Proving the ground-state spin of a linear trimer of e_g ions with three electrons as the crystal field varies

The cluster has six orbitals and three electrons, with model parameters in eV:
- ions A, B and C: orbitals z² and x²−y² at ε = 0, with x²−y² raised by 0.5; U = 1.5, J = 0.3
Each atom has Σ εᵢnᵢ + U Σ nᵢ↑nᵢ↓, plus Kanamori's (U − 5J/2)nᵢnⱼ − 2J Sᵢ·Sⱼ + J(c†ᵢ↑c†ᵢ↓cⱼ↓cⱼ↑ + h.c.) for each pair of its orbitals. The hopping −t Σσ (c†ᵢσ cⱼσ + h.c.) has t = 0.6 for A(z²)–B(z²) and B(z²)–C(z²); t = 0.15 for A(x²−y²)–B(x²−y²) and B(x²−y²)–C(x²−y²).

Let H(λ) be this Hamiltonian with λ eV added to the levels of A(z²), B(z²) and C(z²). E(S) is the finite model's lowest energy with three electrons and total spin S. Which spin is lowest at each point of 0 ≤ λ ≤ 2?

Lower bounds are rounded down (after a tiny safety margin that can shift even round values), intervals where the spin is proved are rounded inwards, and those that contain a crossing outwards. Percentages come from the printed intervals.

Values on a grid prove nothing in between, but each E is a minimum of functions linear in λ, and so is concave. It therefore lies above the chord through any two lower bounds, between their points, and below the straight line ⟨H(λ)⟩ of any one trial state, whose slope is that state's occupation of the raised orbitals. The lower bounds below come from verified Cholesky factorizations (the numbers of multiplets are 70 for S = 1/2 and 20 for S = 3/2; 0.09 s in all), and the lines from the lowest state at each point, rounded upwards.

λ | E(1/2) ≥ | line above E(1/2) | E(3/2) ≥ | line above E(3/2)
0 | −0.9940 | −0.9939 + 2.9936λ | −0.2482 | −0.2481 + 2.0001λ
0.8 | 0.9550 | −0.6386 + 1.9921λ | 1.0518 | 0.2519 + 1.0001λ
0.92 | 1.1875 | 0.2672 + 1.0005λ | 1.1718 | 0.2519 + 1.0001λ
0.95 | 1.2175 | 0.2672 + 1.0004λ | 1.2018 | 0.2519 + 1.0001λ
1 | 1.2675 | 0.2673 + 1.0004λ | 1.2518 | 0.2519 + 1.0001λ
1.1 | 1.3676 | 0.2673 + 1.0003λ | 1.3518 | 0.2519 + 1.0001λ
1.15 | 1.4095 | 1.3924 + 0.0151λ | 1.4018 | 0.2519 + 1.0001λ
1.165 | 1.4097 | 1.3948 + 0.013λ | 1.4168 | 0.2519 + 1.0001λ
1.4 | 1.4112 | 1.407 + 0.0031λ | 1.4999 | 1.5001 + 0.0001λ
2 | 1.4121 | 1.4107 + 0.0008λ | 1.4999 | 1.5001 + 0.0001λ

The lines above E(1/2) from λ = 0 and 0.8 meet at λ ≈ 0.35477, at a height of 0.0681. The rival chord, under E(3/2), is at 0.3283 there and clears both ends too, so S = 1/2 on that whole interval. Between λ = 0.8 and 0.92, the chord under E(3/2) minus the line −0.6386 + 1.9921λ above E(1/2) goes from 0.09672 to −0.022332, which gives S = 1/2 from 0.8 up to 0.8974. Between λ = 0.92 and 0.8, the chord under E(1/2) minus the line 0.2519 + 1.0001λ above E(3/2) goes from 0.015508 to −0.09698, which gives S = 3/2 from 0.92 down to 0.9035. The points were chosen one at a time, each near the middle of a long stretch that was still open. Using every interval's chords and the lines from its two ends, they decide this much:

point added | proved | share of the range left open
0 and 2 | S = 1/2 on (0, 0.35) and (1.9, 2) | 78%
1 | S = 1/2 on (0, 0.49) and (1.65, 2); S = 3/2 on (0.99, 1.01) | 57%
1.4 | S = 1/2 on (0, 0.49) and (1.26, 2); S = 3/2 on (0.99, 1.02) | 37%
0.8 | S = 1/2 on (0, 0.89) and (1.26, 2); S = 3/2 on (0.98, 1.02) | 17%
1.1 | S = 1/2 on (0, 0.89) and (1.22, 2); S = 3/2 on (0.98, 1.11) | 10%
1.15 | S = 1/2 on (0, 0.897) and (1.172, 2); S = 3/2 on (0.973, 1.157) | 4.6%
0.95 | S = 1/2 on (0, 0.897) and (1.172, 2); S = 3/2 on (0.93, 1.157) | 2.4%
0.92 | S = 1/2 on (0, 0.897) and (1.172, 2); S = 3/2 on (0.904, 1.157) | 1.1%
1.165 | S = 1/2 on (0, 0.8974) and (1.1581, 2); S = 3/2 on (0.9035, 1.1575) | 0.34%

The doublet and the quartet cross somewhere in 0.8974 ≤ λ ≤ 0.9035. The quartet and the doublet cross somewhere in 1.1575 ≤ λ ≤ 1.1581. At λ = 1.165 their lines' slopes are 1.0001 and 0.013, so raising λ favours the doublet.